Bounds on the magnetization curve of the spin-1/2 Heisenberg antiferromagnet on the square-kagome lattice with the diagonals of its squares, J = (2/3, 3/4, 1)

Spins 1/2 sit on the infinite square-kagome lattice with the diagonals of its squares. Its 2D cell has six sites (A1 to A4, B1, B2), and B2(−1,0) is B2 shifted by (−1,0) cells. Each cell's 14 bonds form three symmetry classes:
class 1, J₁ = 2/3: A1–B1, A1–B2(−1,0), A2–B1(0,−1), A2–B2, A3–B1(0,−1), A3–B2(−1,0), A4–B1, A4–B2 (making a connected net)
class 2, J₂ = 3/4: A1–A3, A1–A4, A2–A3, A2–A4 (making squares)
class 3, J₃ = 1: A1–A2, A3–A4 (diagonals, making dimers)
H = Σ J Sᵢ·Sⱼ − h Σ Sᶻᵢ counts each bond once, with ħ = 1. Bound the ground-state energy per site e at every h ≥ 0, and the field h* at which all spins become polarized.

Decimal bounds and ranges are rounded outwards (lower ends down, upper ends up), the cone's coefficient of sin²θ up and its highest h down. Gaps come from the rounded bounds.

Let c₁, c₂, c₃ be the mean of ⟨S·S⟩ over each class, and m that of ⟨Sᶻ⟩, which by site letter is m = (2/3)m(A) + (1/3)m(B). Then e = (8/9)c₁ + (1/2)c₂ + (1/3)c₃ − hm. A piece with total spin T has Tᶻ ≤ T, so any rising line under its levels, plotted against T, is an operator inequality in Tᶻ. Averaged over the piece's symmetry copies, it holds for these means in any state. S₁, S₂, … are a piece's spins as listed, and a sum of spins shares its letter with its quantum number.

The bond A1–B1 has levels −3/4, 1/4 at T = 0, 1, so c₁ ≥ max[−3/4, m(A) + m(B) − 3/4].
The bond A1–A3 likewise gives c₂ ≥ max[−3/4, 2m(A) − 3/4].
The bond A1–A2 likewise gives c₃ ≥ max[−3/4, 2m(A) − 3/4].
(a) On the triangle {A1, A4, B1}, T = S₁+S₂+S₃ gives S₁·S₂ + S₁·S₃ + S₂·S₃ = (1/2)T(T+1) − 9/8. Its lowest level for each T is −3/4, 3/4 at T = 1/2, 3/2, and Tᶻ averages to 2m(A) + m(B). So
  2c₁ + c₂ ≥ max[−3/4, 3m(A) + (3/2)m(B) − 3/2].
(b) On the 5-site piece {A1, A3, B2(−1,0), A2, A4}, K = S₁+S₂, L = S₄+S₅, M = S₃+L and T = K+M give 2K·M + 3S₄·S₅ = T(T+1) − M(M+1) + (3/2)L(L+1) − K(K+1) − 9/4. Its lowest level for each T is −17/4, −5/4, 15/4 at T = 1/2, 3/2, 5/2, and Tᶻ averages to 4m(A) + m(B). So
  4c₁ + 7c₂ + 4c₃ ≥ max[−17/4, 12m(A) + 3m(B) − 23/4, 20m(A) + 5m(B) − 35/4].
(c) On the 5-site piece {A1, B1, A3, A2, B2(−1,0)}, K = S₄+S₅, L = S₃+K, M = S₂+L and T = S₁+M give 3S₁·M + S₃·K = (3/2)T(T+1) − (3/2)M(M+1) + (1/2)L(L+1) − (1/2)K(K+1) − 3/2. Its lowest level for each T is −4, −4, 7/2 at T = 1/2, 3/2, 5/2, and Tᶻ averages to 3m(A) + 2m(B). So
  7c₁ + 4c₂ + 3c₃ ≥ max[−4, (45/2)m(A) + 15m(B) − 61/4].

Minimizing e under these, with c₁ ≤ 1/4, c₂ ≤ 1/4, c₃ ≤ 1/4, |m(A)| ≤ 1/2 and |m(B)| ≤ 1/2, gives a broken line:
h | optimal c₁, c₂, c₃ | optimal m(A), m(B) | e ≥
0 to 1/4 | −5/16, −1/8, −7/16 | 1/16, 3/8 | −35/72 − (1/6)h
1/4 to 173/72 | −223/620, −1/620, −61/124 | 4/31, 81/310 | −5407/11160 − (161/930)h
173/72 to 89/30 | −1/28, −1/28, −9/28 | 3/14, 1/2 | −79/504 − (13/42)h
89/30 to 31/10 | 1/40, −1/20, −1/4 | 1/4, 1/2 | −31/360 − (1/3)h
above 31/10 | 1/4, 1/4, 1/4 | 1/2, 1/2 | 31/72 − (1/2)h
As e is concave in h, and its slope is at least −1/2, only the corners need proof, each by a positive combination of the inequalities:
  h = 0: e = (1/18)(2c₁ + c₂) + (1/9)(7c₁ + 4c₂ + 3c₃) ≥ −1/24 − 4/9 = −35/72
  h = 1/4: e = (1/36)(4c₁ + 2c₂ − 6m(A) − 3m(B)) + (1/9)(7c₁ + 4c₂ + 3c₃) ≥ −1/12 − 4/9 = −19/36
  h = 173/72: e = (29/54)(c₁ − m(A) − m(B)) + (2/27)(c₃ − 2m(A)) + (5/216)(4c₁ + 2c₂ − 6m(A) − 3m(B)) + (7/108)(4c₁ + 7c₂ + 4c₃ − 12m(A) − 3m(B)) ≥ −29/72 − 1/18 − 5/72 − 161/432 = −389/432
  h = 89/30: e = (29/90)(−m(B)) + (13/45)(c₃ − 2m(A)) + (19/90)(4c₁ + 2c₂ − 6m(A) − 3m(B)) + (1/90)(4c₁ + 7c₂ + 4c₃ − 12m(A) − 3m(B)) ≥ −29/180 − 13/60 − 19/30 − 23/360 = −43/40
  h = 31/10: e = (31/90)(−m(B)) + (13/45)(c₃ − 2m(A)) + (19/90)(4c₁ + 2c₂ − 6m(A) − 3m(B)) + (1/90)(4c₁ + 7c₂ + 4c₃ − 20m(A) − 5m(B)) ≥ −31/180 − 13/60 − 19/30 − 7/72 = −403/360

Trial states give upper bounds. In the cone state the spins have azimuth 0° at A1, 180° at A2, 90° at A3, 270° at A4, 135° at B1, 45° at B2, advancing by 180° and 180° per cell along the axes, and one polar angle θ. So e ≤ −0.2404 sin²θ + (31/72) cos²θ − (1/2)h cos θ, which is least at cos θ ≈ 0.3726 h, up to 1.
State 1 has each class-3 bond at its lowest level with T = Tᶻ = 0, and the other spins up: c₁ = 0, c₂ = 0, c₃ = −3/4 and m = 1/6, so e ≤ −1/4 − (1/6)h.
State 2 has all spins up: c₁ = 1/4, c₂ = 1/4, c₃ = 1/4 and m = 1/2, so e ≤ 31/72 − (1/2)h.

The pieces are added one at a time below. Gaps are relative to 0.250, the size of the trial energy at h = 0. The last column is what the inequalities allow once e is at most the trial energy, before that is rounded.
h | e ≥ from bonds | with (a) | with (b) | with (c) | e ≤ | gap | m over its saturated value
0 | −1.292 | −0.625 | −0.581 | −0.487 | −0.250 (state 1) | 95% | ≤ 0.55
0.5 | −1.292 | −0.709 | −0.639 | −0.572 | −0.333 (state 1) | 96% | ≤ 0.60
1 | −1.292 | −0.792 | −0.699 | −0.658 | −0.416 (state 1) | 97% | ≤ 0.67
1.5 | −1.292 | −0.875 | −0.769 | −0.745 | −0.500 (state 1) | 98% | 0.01 to 0.78
2 | −1.292 | −0.959 | −0.839 | −0.831 | −0.613 (cone) | 87% | 0.12 to 0.93
2.5 | −1.292 | −1.042 | −0.931 | −0.931 | −0.822 (cone) | 44% | 0.26 to 0.99
3 | −1.348 | −1.125 | −1.087 | −1.087 | −1.069 (state 2) | 7.2% | 0.56 to 1.00

Above h = 31/10 the lower bound equals the polarized state's energy, so h* ≤ 31/10. The cone is lower than that state up to h = 2.683. Small tilts εu, with u = −1, 1, −1, 1, 0, −1 on A1, A2, A3, A4, B1, B2 and reversed with each step along the first axis, do better. As Σ(uᵢ − uⱼ)² is 20, 8 and 8 by class, they change a cell's energy by ε²/2 times hΣSᵢuᵢ² − ΣJSᵢSⱼ(uᵢ − uⱼ)² = (5/2)h − 41/6, which is negative for h < 41/15. So 2.733 ≤ h* ≤ 3.100.